Cluster expansion of a lattice gas on the fcc lattice: how to share the energy among clusters

The infinite fcc lattice consists of the integer points (x, y, z) with x + y + z even, with metric R² = x² + y² + z². Each site has an occupation n = 0 or 1, and H = Σ V nᵢnⱼ + Σ W nᵢnⱼnₖ − Σ μ nᵢ, counting each pair once, with couplings labelled by symmetry class. W₁ acts on every image of the equilateral triangle (0,0,0), (1,1,0), (1,0,1) (8 per site). W₂ acts on every image of the right triangle (0,0,0), (2,0,0), (1,1,0) (12 per site).

class | R² | example | pairs per site
1 | 2 | (0,0,0) to (1,1,0) | 6

Bound the ground-state energy per site, E₀, for (V₁, W₁, W₂, μ) = (5, 2, 1, 11), (5, 3, 1, 24) and (8, −1, 1, 39).

With spatial averages θ = ⟨n⟩, P = ⟨nᵢnⱼ⟩ and T = ⟨nᵢnⱼnₖ⟩, the energy per site is E = 6V₁P₁ + 8W₁T₁ + 12W₂T₂ − μθ. If a cluster's energy ε averages to E over its symmetry images, then E₀ ≥ min ε. Equal shares divide each coefficient by the number of such terms in the cluster. Optimized shares, from a linear program, move weight between terms that are congruent under the lattice's symmetries. Consistent marginals also allow differences of congruent products that are not in H, which average to zero too. Every bound is checked exactly on all states. The clusters need not be nested, and a site's letter also stands for its value.

sites | cluster | terms in θ, P₁, T₁, T₂ | states up to symmetry
6 | a (1,0,−1), b (1,−1,0), c (0,0,0), d (2,0,0), e (1,1,0), f (1,0,1) | 6, 12, 8, 12 | 10
7 | a (1,0,−1), b (1,−1,0), c (0,0,0), d (2,0,0), e (1,1,0), f (1,0,1), g (0,1,1) | 7, 15, 11, 12 | 40
10 | a (0,0,0), b (1,1,0), c (2,2,0), d (1,0,1), e (0,1,1), f (2,1,1), g (1,2,1), k (2,0,2), l (1,1,2), m (0,2,2) | 10, 24, 20, 12 | 90
13 | a (1,0,−1), b (0,1,−1), c (2,1,−1), d (1,2,−1), e (0,0,0), f (2,0,0), g (1,1,0), k (0,2,0), l (2,2,0), m (1,0,1), o (0,1,1), p (2,1,1), r (1,2,1) | 13, 36, 32, 36 | 288
14 | a (0,0,0), b (2,0,0), c (1,1,0), d (0,2,0), e (2,2,0), f (1,0,1), g (0,1,1), k (2,1,1), l (1,2,1), m (0,0,2), o (2,0,2), p (1,1,2), r (0,2,2), s (2,2,2) | 14, 36, 32, 36 | 554

The 7-site cluster can be checked by hand. The table below lists its states up to symmetry, with their sums of the terms in θ, P₁, T₁, T₂, and their energies.
For (5, 2, 1, 11), equal shares for (θ, P₁, T₁, T₂) are (−11/7, 2, 16/11, 1), which gives ε₁ ≥ −22/7. Adding −(33/28)g − (33/28)(c + e + f) + (11/7)(a + b + d) + (3/4)(cg + eg + fg) + (3/4)(ce + cf + ef) − (3/2)(ab + ad + bd), which averages to 0, gives ε₁′ ≥ −11/4.
For (5, 3, 1, 24), equal shares are (−24/7, 2, 24/11, 1), which gives ε₂ ≥ −58/7. Adding −(11/7)g − (11/7)(c + e + f) + (44/21)(a + b + d) + 3(cg + eg + fg) + (5/3)(ce + cf + ef) − 2(ac + ae + bc + bf + de + df) − (2/3)(ab + ad + bd) + (1/3)(acf + aef + bce + bef + cde + cdf) − (1/3)(abe + abf + acd + adf + bcd + bde), which averages to 0, gives ε₂′ ≥ −19/3.
For (8, −1, 1, 39), equal shares are (−39/7, 16/5, −8/11, 1), which gives ε₃ ≥ −473/35. Adding −(27/14)g − (27/14)(c + e + f) + (18/7)(a + b + d) + (43/10)(cg + eg + fg) + (13/10)(ce + cf + ef) − (27/10)(ac + ae + bc + bf + de + df) − (1/5)(ab + ad + bd) − (30/11)(ceg + cfg + efg) + (30/11)(ace + bcf + def) + (3/2)(acf + aef + bce + bef + cde + cdf) − (3/2)(abe + abf + acd + adf + bcd + bde), which averages to 0, gives ε₃′ ≥ −21/2.

abcdefg | sums of its terms | 77ε₁ | 44ε₁′ | 77ε₂ | 33ε₂′ | 385ε₃ | 22ε₃′
0000000 | 0, 0, 0, 0 | 0 | 0 | 0 | 0 | 0 | 0
0000001 | 1, 0, 0, 0 | −121 | −121 | −264 | −165 | −2145 | −165
0000010 | 1, 0, 0, 0 | −121 | −121 | −264 | −165 | −2145 | −165
0000011 | 2, 1, 0, 0 | −88 | −121 | −374 | −165 | −3058 | −165
0000110 | 2, 1, 0, 0 | −88 | −121 | −374 | −209 | −3058 | −231
0000111 | 3, 3, 1, 0 | 211 | 64 | −162 | 28 | −3019 | −142
0001000 | 1, 0, 0, 0 | −121 | 0 | −264 | −44 | −2145 | −66
0001001 | 2, 0, 0, 0 | −242 | −121 | −528 | −209 | −4290 | −231
0001010 | 2, 1, 0, 0 | −88 | −33 | −374 | −209 | −3058 | −220
0001011 | 3, 2, 0, 0 | −55 | −33 | −484 | −209 | −3971 | −220
0001110 | 3, 3, 1, 0 | 211 | 119 | −162 | −181 | −3019 | −231
0001111 | 4, 5, 2, 0 | 510 | 304 | 50 | 56 | −2980 | −142
0010110 | 3, 3, 1, 0 | 211 | 64 | −162 | −60 | −3019 | −214
0010111 | 4, 6, 4, 0 | 888 | 498 | 540 | 486 | −2308 | −112
0011000 | 2, 0, 0, 0 | −242 | −121 | −528 | −209 | −4290 | −231
0011001 | 3, 1, 0, 0 | −209 | −121 | −638 | −209 | −5203 | −231
0011010 | 3, 2, 0, 1 | 22 | 11 | −407 | −209 | −3586 | −231
0011011 | 4, 4, 1, 1 | 321 | 196 | −195 | 28 | −3547 | −142
0011110 | 4, 5, 2, 2 | 664 | 392 | 204 | 56 | −2210 | −104
0011111 | 5, 8, 5, 2 | 1341 | 826 | 906 | 602 | −1499 | −2
0101000 | 2, 1, 0, 0 | −88 | 22 | −374 | −44 | −3058 | −66
0101001 | 3, 1, 0, 0 | −209 | −99 | −638 | −209 | −5203 | −231
0101010 | 3, 3, 1, 0 | 211 | 141 | −162 | −137 | −3019 | −225
0101011 | 4, 4, 1, 0 | 244 | 141 | −272 | −137 | −3932 | −225
0101100 | 3, 2, 0, 1 | 22 | 33 | −407 | −187 | −3586 | −231
0101101 | 4, 3, 0, 1 | 55 | 33 | −517 | −187 | −4499 | −231
0101110 | 4, 5, 2, 2 | 664 | 381 | 204 | −43 | −2210 | −192
0101111 | 5, 7, 3, 2 | 963 | 566 | 416 | 194 | −2171 | −103
0111100 | 4, 4, 0, 4 | 440 | 253 | −132 | −121 | −2112 | −187
0111101 | 5, 6, 1, 4 | 739 | 438 | 80 | 116 | −2073 | −98
0111110 | 5, 8, 4, 6 | 1537 | 894 | 1046 | 332 | 321 | 34
0111111 | 6, 11, 7, 6 | 2214 | 1328 | 1748 | 878 | 1032 | 136
1101000 | 3, 3, 1, 0 | 211 | 130 | −162 | 72 | −3019 | −16
1101001 | 4, 3, 1, 0 | 90 | 9 | −426 | −93 | −5164 | −181
1101010 | 4, 5, 2, 2 | 664 | 337 | 204 | 23 | −2210 | −197
1101011 | 5, 6, 2, 2 | 697 | 337 | 94 | 23 | −3123 | −197
1101110 | 5, 8, 4, 6 | 1537 | 817 | 1046 | 255 | 321 | −125
1101111 | 6, 10, 5, 6 | 1836 | 1002 | 1258 | 492 | 360 | −36
1111110 | 6, 12, 8, 12 | 2942 | 1634 | 2532 | 840 | 4294 | 184
1111111 | 7, 15, 11, 12 | 3619 | 2068 | 3234 | 1386 | 5005 | 286

For (5, 2, 1, 11), take particles only at (0,0,0), with periods (2,0,0), (0,2,0), (0,0,2) (4-site cell, L1₂ order). Its moments (θ, P₁, T₁, T₂) are (1/4, 0, 0, 0), so E₀ ≤ −11/4. The table gives a lowest state of each cluster under equal shares, and its lower bounds. Gaps, in brackets, are relative to the ordering energy (a uniformly random configuration’s energy minus this one’s), 11/2 + 11/4 = 33/4. Consistent marginals gain nothing over optimized shares on these clusters. An entry “same” repeats the bound to its left.

sites | lowest state | equal | optimized
6 | 001100 | −11/3 (11%) | same
7 | 0001001 | −22/7 (4.8%) | −11/4
10 | 1010000101 | −22/5 (20%) | −11/4
13 | 0000110110000 | −44/13 (7.7%) | −11/4
14 | 11011000011011 | −44/7 (43%) | −11/4

So E₀ = −11/4. On 7 sites equal shares pick 0001001, which, averaged over the cluster's symmetries, gives ⟨c⟩ = 0 but ⟨g⟩ = 1, although these are congruent.

For (5, 3, 1, 24), take particles only where x − z ≡ 0 mod 3 (3-site cell, space group Immm). Its moments are (1/3, 1/18, 0, 0), so E₀ ≤ −19/3. Gaps, in brackets, are relative to the ordering energy, 19/3. Consistent marginals gain nothing over optimized shares on these clusters.

sites | lowest state | equal | optimized
6 | 001100 | −8 (26%) | same
7 | 0011001 | −58/7 (31%) | −19/3
10 | 1010000101 | −48/5 (52%) | −19/3
13 | 0011100101010 | −302/39 (22%) | −33/5 (4.2%)
14 | 11011000011011 | −96/7 (117%) | −19/3

So E₀ = −19/3. On 7 sites equal shares pick 0011001, which gives ⟨ac⟩ = 0 but ⟨cg⟩ = 1/3.

For (8, −1, 1, 39), take particles only where 2x + z ≡ 0, 1 mod 4 (4-site cell, chalcopyrite-like order). Its moments are (1/2, 1/6, 0, 1/12), so E₀ ≤ −21/2. Gaps, in brackets, are relative to the ordering energy, −7 + 21/2 = 7/2. Consistent marginals gain nothing over optimized shares on these clusters.

sites | lowest state | equal | optimized
6 | 001100 | −13 (71%) | same
7 | 0011001 | −473/35 (86%) | −21/2
10 | 1010000101 | −78/5 (146%) | −21/2
13 | 0011100101010 | −38/3 (62%) | −54/5 (8.6%)
14 | 11011000011011 | −156/7 (337%) | −21/2

So E₀ = −21/2.

The linear programs for the two largest clusters took 0.1 s on 13 sites and 0.3 s on 14 sites.